Twelve spin-½ bosons on Haldane's sphere at 2l = 6 with V₀ repulsion, total spin 1

N = 12 spin-½ bosons share the 7 orbitals of one Landau level on a sphere, a finite shell with l = 3. That is the value 2l = (1/2) N of the bosonic integer Hall ν = 2 state. With n_m the number of pairs of angular momentum 2l − m (spin triplets for even m, singlets otherwise), and Haldane's pseudopotentials V_m as coefficients,
H = n₀.
Bound the lowest energy E with total spin S = 1.

Bounds are rounded outwards (lower ones down, upper ones up), and the certificate's constant down. Gaps come from the printed numbers.

The 7 numbers n_m ≥ 0 sum to 66, of which S(S + 1)/2 + 3N(N − 2)/8 = 46 are triplets. Spread evenly over the pair states they give 21.36, the mean energy of all 162,162 states with S = S_z = 1. The best S = 1 vector in 34,876 occupation states (3 s) gives E ≤ 11.51. Gaps to the upper bound are given as shares of the 9.85 gained below that mean.

Minimizing ⟨H⟩ over mean n_m, under conditions that every state obeys, bounds E from below. The rank-k density multipole has the square G_k = 12 + 2 Σ R_k(m) n_m ≥ 0, where the 6j symbol in R_k(m) = 7(−1)^m{3 3 6−m; 3 3 k} makes it a polynomial in x = (6 − m)(7 − m)/24 − 1: R₁ = x, R₂ = (24 x² + x − 8)/15. The spin density gives G′_k = 36 + 2 (Σ_triplet − 3 Σ_singlet) R_k n_m ≥ 0.
The G_k with k ≤ 1 leave the bound at the trivial 0.
With G₁ and G₂ alone, the minimum 7.53 has n₀ = 580/77, n₁ = 20, n₂ = 288/11 and n₆ = 86/7, where R₂ ≈ 0.417, −0.417, −0.500, 1.000 and G₁ = G₂ = 0.
With G₁, …, G₃ alone, the minimum 8.91 has n₀ ≈ 8.918, n₁ = 20, n₂ ≈ 18.70, n₄ = 320/21 and n₆ = 22/7, where R₃ ≈ 0.167, −0.500, 0.167, 0.167, −1.000 and G₁ = G₂ = G₃ = 0.
Each row gives the bound, and the multipole that its minimum violates most (relative to its constant term), both from unrounded n_m.
conditions | E ≥ | gap | worst multipole | time
G_k, k ≤ 1 | 0.00 | 117% | G₂ = −48 | <1 ms
G_k, k ≤ 2 | 7.53 | 40% | G₃ = −21 | <1 ms
G_k, k ≤ 3 | 8.91 | 26% | G′₁ = −16 | <1 ms
all G_k, G′_k | 9.28 | 23% | all ≥ 0 | 2 ms

A rounded certificate for the full linear program subtracts
0.2955 G₁ + 0.2273 G₂ + 0.0649 G₃ + 0.0227 G′₁ + 0.171 (triplets − 46)
from H, leaving the constant −0.0036 and pair energies ≥ 0.1406. So E ≥ 66·0.1406 − 0.0036 ≥ 9.27. The best trial state's excess of 2.24 over that sits, by unrounded values, in G₂ (34%), G′₁ (25%), G₃ (24%), n₃ (10%) and G₁ (7%). The unrounded certificate, which isn't printed, proves the stronger 9.28.

In all, 9.28 ≤ E ≤ 11.51, with the lower bound from the unrounded certificate.

The mean n_m at each optimum, and the structure factor from all the unrounded n_m (uncertified):
m | x | spread evenly | linear program | best trial
0 | 0.75 | 21.36 | 9.28 | 11.50
1 | 0.25 | 10.48 | 18.29 | 14.88
2 | −0.17 | 14.79 | 21.19 | 20.45
3 | −0.50 | 6.67 | 0 | 2.21
4 | −0.75 | 8.21 | 12.38 | 12.52
5 | −0.92 | 2.86 | 1.71 | 2.90
6 | −1.00 | 1.64 | 3.14 | 1.53
G_k/12 for k = 1, …, 6, linear program: 0, 0, 0, 1.56, 2.12, 2.31.
Best trial: 0.04, 0.28, 0.68, 1.35, 2.27, 1.84.

The same conditions, spin by spin:
S | E ≥ | E ≤
0 | 9.11 | 10.77
1 | 9.28 | 11.51
2 | 9.62 | 12.02
3 | 10.13 | 12.47
4 | 10.86 | 13.33
5 | 12.07 | 14.51
6 | 14.02 | 15.31
The ground state must have S ≤ 3. A Zeeman term −B S_z forces S = 6 when B > 3.24, and can't when 0 ≤ B < 0.54.